Casimir inequalities for a spin-(1, ½) Heisenberg strip with two sites, one triangle and one square per cell

Each cell n ∈ ℤ has spins aₙ and bₙ of lengths 1 and ½ (ħ = 1), and

H = Σₙ [aₙ·bₙ + aₙ·bₙ₊₁ + bₙ·aₙ₊₁ + 2 aₙ·aₙ₊₂].

Bound the ground-state energy per cell, e, in exact rationals by adding angular momenta.

Bounds and percentage ranges are rounded outwards (lower ends down, upper ends up), but a fraction's decimal after ≈ is rounded to the nearest. The gap and percentages come from the printed bounds.

Averaged over n, let x = ⟨aₙ·bₙ⟩, y = ⟨aₙ·bₙ₊₁ + bₙ·aₙ₊₁⟩/2 and z = ⟨aₙ·aₙ₊₂⟩, so that e = x + 2y + 2z. A block here is two groups of spins, with one coupling inside each and one between them. The pairs in a group of total length A add up to [A(A + 1) − Σs(s + 1)]/2, and groups of lengths A ≥ B have a scalar product in [−B(A + 1), AB]. A block's lowest level, averaged over its images under the lattice's symmetries, is a linear inequality on the means, and a linear program combines these.

Single bonds give x ≥ −1, y ≥ −1 and z ≥ −2, so e ≥ −1 − 2 − 4 = −7.

Blocks of three spins:
- (a₁ + b₂ + a₃)² ≥ 3/4 (spin ½ or more) puts its three pairs' sum at or above (3/4 − 2×2 − 3/4)/2, so 2y + z ≥ −2 (the last optimum had −4).
- a₃·(a₁ + a₅) ≥ −1×(2 + 1), so z ≥ −3/2 (was −2).
Then e = x + (2y + z) + z ≥ −1 − 2 − 3/2 = −9/2 = −4.5. An optimal point is x = −1, y = −1/4, z = −3/2.

Blocks of four spins:
- a₃·(a₁ + b₃ + a₅) ≥ −1×(5/2 + 1), so x + 2z ≥ −7/2 (was −4).
Then e = (1/2)x + (1/2)(x + 2z) + (2y + z) ≥ −1/2 − 7/4 − 2 = −17/4 = −4.25. An optimal point is x = −1, y = −3/8, z = −5/4. Such blocks of five or six gain nothing in x, y and z alone.

Bring in the uncoupled p = ⟨bₙ·bₙ₊₁⟩, q = ⟨aₙ·bₙ₊₂ + bₙ·aₙ₊₂⟩/2, r = ⟨aₙ·bₙ₊₃ + bₙ·aₙ₊₃⟩/2 and t = ⟨aₙ·aₙ₊₄⟩, which must cancel in the end:
- With a₁ + b₂ + b₃ + a₅ of length 0, 1, 2 or 3, 3 a₃·(a₁ + b₂ + b₃ + a₅) + a₁·b₂ + a₁·b₃ + a₁·a₅ + b₂·b₃ + b₂·a₅ + b₃·a₅ is at least 0 − 11/4 = −11/4, −6 − 7/4 = −31/4, −9 + 1/4 = −35/4 or −12 + 13/4 = −35/4, so 3x + 4y + 6z + p + 2q + r + t ≥ −35/4.
- With a₁ + b₃ + a₅ and b₂ + a₃ of lengths (½, ½), (½, 3/2), (3/2, ½), (3/2, 3/2), (5/2, ½) or (5/2, 3/2), 15 (b₂ + a₃)·(a₁ + b₃ + a₅) + 3 (a₁·b₃ + a₁·a₅ + b₃·a₅) + 35 b₂·a₃ is at least −209/4, −29/4, −221/4, −161/4, −221/4 or −221/4, so 15x + 50y + 30z + 15p + 6q + 15r + 3t ≥ −221/4.
- With b₂ + a₃ of length ½ or 3/2, −3 b₁·(b₂ + a₃) + b₂·a₃ is at least −3/4 − 1 = −7/4 or −9/4 + 1/2 = −7/4, so y − 3p − 3q ≥ −7/4.
- With a₁ + b₂ and b₃ + a₅ of lengths (½, ½), (½, 3/2), (3/2, ½) or (3/2, 3/2), −3 (a₁ + b₂)·(b₃ + a₅) + 3 a₁·b₂ + b₃·a₅ is at least −3/4 − 3 − 1 = −19/4, −9/4 − 3 + 1/2 = −19/4, −9/4 + 3/2 − 1 = −7/4 or −27/4 + 3/2 + 1/2 = −19/4, so 3y − 3p − 2q − 3r − 3t ≥ −19/4.
- With b₁ + b₂ of length 0 or 1, −a₄·(b₁ + b₂) + b₁·b₂ is at least 0 − 3/4 = −3/4 or −1 + 1/4 = −3/4, so p − q − r ≥ −3/4.
- With a₁ + a₅ of length 0, 1 or 2, −4 b₃·(a₁ + a₅) + a₁·a₅ is at least 0 − 2 = −2, −2 − 1 = −3 or −4 + 1 = −3, so −8q + t ≥ −3.
Then e = (99/344)(3x + 4y + 6z + p + 2q + r + t) + (47/5160)(15x + 50y + 30z + 15p + 6q + 15r + 3t) + (8/129)(y − 3p − 3q) + (19/172)(3y − 3p − 2q − 3r − 3t) + (4/43)(p − q − r) + (7/430)(−8q + t) ≥ −3465/1376 − 10387/20640 − 14/129 − 361/688 − 3/43 − 21/430 = −649/172 ≈ −3.7733. An optimal point is x = −127/172, y = −67/172, z = −97/86, p = 1/172, q = 77/172, r = 53/172, t = 25/43.

All two-group blocks of up to six among nine consecutive spins (ordered a₁, b₁, a₂, …), with 13 unknowns, give e ≥ −3.7086 from 11 inequalities, a separate certificate that is not printed. The uncoupled p, q, r and t were picked with hindsight, by trying subsets of the means in this program's certificate.

From above, take products of blocks in which two groups at full length are coupled to their least total spin. The projection theorem gives the moments, and a bond between blocks has their product. Periods of 1, 2, 3 and 4 cells were searched.
- Single spins, repeated every four cells: point a₁, a₂, b₃, b₄ up and b₁, b₂, a₃, a₄ down. Then x = −1/2, y = (−4×1/2 + 4×1/2)/8 = 0 and z = −1, so e ≤ −5/2 = −2.5.
- Pairs: nothing lower was found.
- Up to four spins, repeated every four cells: couple a₁ + b₃ + b₄ (spin 2) with a₃ to total spin 1, pointing up, so that, for example, ⟨a₁·a₃⟩ = −3/2, ⟨a₃·b₃⟩ = −3/4, ⟨aᶻ₁⟩ = 3/4, ⟨bᶻ₃⟩ = 3/8 and ⟨aᶻ₃⟩ = −1/2; couple b₁ + b₂ + a₄ (spin 2) with a₂ to total spin 1, pointing down, so that, for example, ⟨b₁·a₂⟩ = −3/4, ⟨a₂·a₄⟩ = −3/2, ⟨bᶻ₁⟩ = −3/8, ⟨aᶻ₄⟩ = −3/4 and ⟨aᶻ₂⟩ = 1/2. Then x = (−2×9/32 − 2×3/4)/4 = −33/64, y = (−2×3/4 + 2×3/16 − 2×9/32 + 2×9/32)/8 = −9/64 and z = (−2×3/2 − 2×3/8)/4 = −15/16, so e ≤ −171/64 ≈ −2.6719.

Numerically, weighted clusters of 10 spins certify e ≥ −3.612 (1 s for the best cluster tried), and a matrix-product state of bond dimension 32 certifies e ≤ −3.341 (2 s). The gap between the rational bounds −3.7086 (from all two-group blocks) and −171/64 is 1.04, about 31% of |e| ≈ 3.341. By the numerical bounds, the rational lower bound's own error is 9 to 36% of that gap.

The matrix-product state has x = −0.6636, y = −0.0873, z = −1.2517, p = 0.0472, q = 0.4218, r = 0.0746 and t = 0.7243 (uncertified). Its excess over −649/172, which includes its own error, is the sum of each inequality's slack times its multiplier:

inequality | slack | multiplier | product
3x + 4y + 6z + p + 2q + r + t ≥ −35/4 | 0.5895 | 99/344 | 0.1697
15x + 50y + 30z + 15p + 6q + 15r + 3t ≥ −221/4 | 9.9107 | 47/5160 | 0.0903
y − 3p − 3q ≥ −7/4 | 0.2557 | 8/129 | 0.0159
3y − 3p − 2q − 3r − 3t ≥ −19/4 | 1.1062 | 19/172 | 0.1222
p − q − r ≥ −3/4 | 0.3008 | 4/43 | 0.0280
−8q + t ≥ −3 | 0.3499 | 7/430 | 0.0057

These products, from the rounded means, add up to 0.4318.

With coupling J on the z bonds, e = x + 2y + Jz. Keep to coupled pairs. Other blocks then matter too:
- b₁·(a₁ + a₂) ≥ −½×(2 + 1), so x + y ≥ −3/2.
- With a₁ + a₃ of length 0, 1 or 2, 4 b₂·(a₁ + a₃) + a₁·a₃ is at least 0 − 2 = −2, −4 − 1 = −5 or −6 + 1 = −5, so 8y + z ≥ −5.
- b₂·(a₁ + a₂ + a₃) ≥ −½×(3 + 1), so x + 2y ≥ −2.

J | optimal x, y, z | e ≥
0 to 1 | −1, −1/2, −1 | −2 − J
1 to 3 | −1, −3/8, −5/4 | −7/4 − (5/4)J
3 to 4 | −1/2, −1/4, −3/2 | −1 − (3/2)J